Boundary terms in a cluster bound for the ionic Hubbard model on the dimerized chain at n = 1

Spin-½ electrons move on an infinite one-dimensional lattice with sites A and B in each cell. Each cell's bonds, with the far end's cell offset in brackets, are of two types:
  α (strong): A–B, with t = 1
  β (weak): B–A(1), with t = 0.5
Each site has two bonds.

  H = −Σ_bonds t T_ij + Σ_sites [(U/2) q_i² + ε q_i],

with T_ij = Σ_σ (c†_iσ c_jσ + h.c.) and q_i = n_i − 1. Here U = 4; ε = 0.5 on A; ε = −0.5 on B. There is n = 1 electron per site, and e is the ground-state energy per site.

Take the cluster A0 B0 A1 B1 A2 B2, with sites numbered 1 to 6 in that order. Sites are named by position, so B1 is site B of cell 1. Which equalities between the means of equivalent operators raise its lower bound on e most, starting from equal weights?

Bounds are rounded outwards (lower ones down, upper ones up). Gaps and percentages come from the printed numbers.

Averaging a ground state over the lattice's symmetries keeps its energy and gives equivalent terms equal means. So if a cluster operator h has the same total coefficient, for each type of term, as one cell of H − μ Σ q_i, then 2e = ⟨h⟩, which is at least the lowest level λ of h over all sectors of particle number and Sᶻ. Each bound has its own best μ, and a cluster's means refer to a mixture of the lowest states of h with the right density. The cluster has the bonds α 12 34 56, β 23 45. Equal weights give
  h = −(1/3)(T_12 + T_34 + T_56) − 0.25(T_23 + T_45) + (2/3)(q_1² + q_2² + q_3² + q_4² + q_5² + q_6²) + (1/6)(q_1 + q_3 + q_5) − (1/6)(q_2 + q_4 + q_6) − μ[(1/3)(q_1 + q_2 + q_3 + q_4 + q_5 + q_6)],
and e ≥ −0.48277 at μ ≈ 0.00. The largest sector has 400 states. Some of the means that should agree are (uncertified)
  q_1² 0.165, q_3² 0.191, q_5² 0.188;
  q_2² 0.188, q_4² 0.191, q_6² 0.165;
  T_12 1.400, T_34 1.365, T_56 1.400.

Upper bounds come from trial states. Uncorrelated sites, filled at random so as to minimize just the on-site terms, have energy 0. A Hartree–Fock state (local spins up to 0.41, hardly any net spin) gives e ≤ −0.31855. Matrix-product states of bond dimension 16 and 40 give e ≤ −0.46311 and −0.46312. A gap is the distance from a lower bound to −0.46312, relative to the energy 0.46312 gained over the uncorrelated sites.

If operators F and G are equivalent in the lattice, a multiple of F − G may be added to h, and the best one forces ⟨F⟩ = ⟨G⟩. We write S_i for the spin at i, X_ij = Σ_σ (c†_iσ c_jσ + h.c.)(n_i,−σ − ½), Y_ij = Σ_σ (c†_iσ c_jσ + h.c.)(n_i,−σ − n_j,−σ)² and S_ij = ½ c†_i σ c_j + h.c. (σ being the Pauli matrices). For the five types of operator whose means disagree most, among simple ones on up to three orbitals, imposing just the most violated relation gives
  Y_12 − Y_34, with mean 0.067: e ≥ −0.48247;
  q_4² T_12 − q_6² T_34, with mean 0.042: e ≥ −0.48225;
  q_3² T_56 − q_1² T_34, with mean 0.042: e ≥ −0.48225;
  S_3·S_4 − S_1·S_2, with mean 0.037: e ≥ −0.48126;
  T_12 − T_34, with mean 0.035: e ≥ −0.48269.
Each step below makes such trials and keeps the best, reoptimizing all coefficients. An arrow is a translation, and ~ another symmetry.
step | F | G | their sites | ⟨F⟩, ⟨G⟩ before | both after | lower bound | its rise as a share of the starting gap
1 | S_3·S_4 | S_1·S_2 | A1 B1 → A0 B0 | −0.550, −0.587 | −0.572 | −0.48126 | 7.7%
2 | Y_12 | Y_34 | A0 B0 → A1 B1 | 1.426, 1.256 | 1.326 | −0.47828 | 15%
3 | T_23 | T_45 | B0 A1 → B1 A2 | 0.478, 0.376 | 0.419 | −0.47763 | 3.3%
4 | q_3² T_56 | q_1² T_34 | A1 A2 B2 → A0 A1 B1 | 0.263, 0.227 | 0.248 | −0.47694 | 3.5%
5 | q_4² T_12 | q_6² T_34 | B1 A0 B0 → B2 A1 B1 | 0.271, 0.214 | 0.247 | −0.47500 | 10%
6 | q_3 T_56 | q_1 T_34 | A1 A2 B2 → A0 A1 B1 | −0.064, −0.147 | −0.090 | −0.47273 | 12%
7 | Y_56 | Y_34 | A2 B2 → A1 B1 | 1.430, 1.336 | 1.368 | −0.47124 | 7.6%
8 | q_6 T_34 | q_4 T_12 | B2 A1 B1 → B1 A0 B0 | 0.154, 0.069 | 0.092 | −0.46928 | 10%
9 | q_4² | q_6² | B1 → B2 | 0.181, 0.169 | 0.177 | −0.46820 | 5.5%
10 | X_65 | X_43 | B2 A2 → B1 A1 | 0.162, 0.131 | 0.140 | −0.46788 | 1.6%
11 | X_42 | X_64 | B1 B0 → B2 B1 | −0.006, −0.027 | −0.014 | −0.46759 | 1.5%
12 | q_3² | q_1² | A1 → A0 | 0.181, 0.170 | 0.180 | −0.46692 | 3.4%
13 | q_5 | q_1 | A2 → A0 | −0.063, −0.078 | −0.070 | −0.46659 | 1.7%
14 | S_4·S_23 | S_6·S_45 | B1 B0 A1 → B2 B1 A2 | −0.005, −0.017 | −0.012 | −0.46653 | 0.3%
15 | X_34 | X_12 | A1 B1 → A0 B0 | −0.141, −0.147 | −0.143 | −0.46651 | 0.1%

At step 5 the largest mismatch, 0.065 between X_34 and X_12, would have gained 0.00058, against 0.00194 for the one kept. Steps 1, 2, 4, 5, 6, 7, 8, 10, 11, 14 and 15 bring in operators that h did not contain. Rounded to three decimals, the final certificate, at μ = −0.124, adds to h
  0.17(S_3·S_4 − S_1·S_2) + 0.136(Y_12 − Y_34) + 0.011(T_23 − T_45) + 0.033(q_3² T_56 − q_1² T_34) + 0.034(q_4² T_12 − q_6² T_34) + 0.014(q_3 T_56 − q_1 T_34) + 0.155(Y_56 − Y_34) + 0.023(q_6 T_34 − q_4 T_12) + 0.521(q_4² − q_6²) + 0.089(X_65 − X_43) + 0.041(X_42 − X_64) + 0.375(q_3² − q_1²) + 0.09(q_5 − q_1) + 0.017(S_4·S_23 − S_6·S_45) + 0.012(X_34 − X_12).
With 0, 1, 2, … electrons the lowest levels are about 3.75, 2.17, 0.66, −0.21, −0.85, −0.909, −0.933, −0.87, −0.74, 0.02, 1.00, 2.57, 4.25. The proved minimum gives e ≥ −0.93302/2 = −0.46651.

Optimizing the weights of H's terms imposes 11 relations and gives −0.46663. Whole families, with P_ij = c†_i↑ c†_i↓ c_j↓ c_j↑ + h.c. and R_kij = c†_k↑ c†_k↓ (c_i↓ c_j↑ + c_j↓ c_i↑) + h.c., add to that:
family | more relations | lower bound | share of that gap closed
+ X_ij | 12 | −0.46628 | 10%
+ R_kij | 12 | −0.46629 | 10%
+ S_k·S_ij | 12 | −0.46631 | 9.1%
+ q_k² S_i·S_j | 12 | −0.46631 | 9.1%
+ q_k T_ij | 12 | −0.46638 | 7.1%
+ q_k² T_ij | 12 | −0.46639 | 6.8%
+ S_i·S_j | 6 | −0.46641 | 6.3%
+ P_ij | 6 | −0.46645 | 5.1%
+ Y_ij | 6 | −0.46645 | 5.1%
+ q_i q_j | 6 | −0.46651 | 3.4%
+ q_i² q_j² | 6 | −0.46654 | 2.6%
+ q_i q_j² | 12 | −0.46654 | 2.6%
+ q_k S_i·S_j | 12 | −0.46655 | 2.3%
+ T_ij | 3 | −0.46659 | 1.1%
+ the families on up to two orbitals together | 57 | −0.46622 | 12%
+ the families on up to three orbitals together | 133 | −0.46622 | 12%
The first eight families' largest mismatches at the optimized weights are X_53 0.061 against X_31 0.049; R_436 −0.005 against R_214 −0.013; S_6·S_35 0.139 against S_4·S_13 0.123; q_1² S_2·S_4 0.000 against q_3² S_4·S_6 −0.002; q_1 T_23 −0.026 against q_3 T_45 −0.031; q_4² T_36 −0.074 against q_2² T_14 −0.082; S_3·S_4 −0.591 against S_1·S_2 −0.594; P_13 −0.002 against P_35 −0.004.
The family q_k q_i q_j, with four relations, gains next to nothing alone and has no row. The last row took 2 s from a warm start, and the 15 chosen relations reach 98% of its gain over their starting point.

The gap 0.00310 of the best bound splits among the terms of H by the difference of their uncertified means:
term | coefficient per site | mean in the bound | in the best trial state | part of the gap
q_i² on A | 1 | 0.17910 | 0.17532 | −0.00378
q_i on A | 0.25 | −0.06800 | −0.06674 | 0.00032
q_i² on B | 1 | 0.17910 | 0.17532 | −0.00378
q_i on B | −0.25 | 0.06800 | 0.06674 | 0.00032
T_ij on α bonds | −0.5 | 1.41797 | 1.41993 | −0.00098
T_ij on β bonds | −0.25 | 0.32568 | 0.28175 | 0.01098
These approximate parts add up to 0.00308.

Result: −0.46622 ≤ e ≤ −0.46312, a gap of 0.67%. The lower bound comes from adding the families on up to two orbitals together, by a separate certificate that is not shown. The best mean-field energy found, −0.31855, is too high by 0.14457 to 0.14767.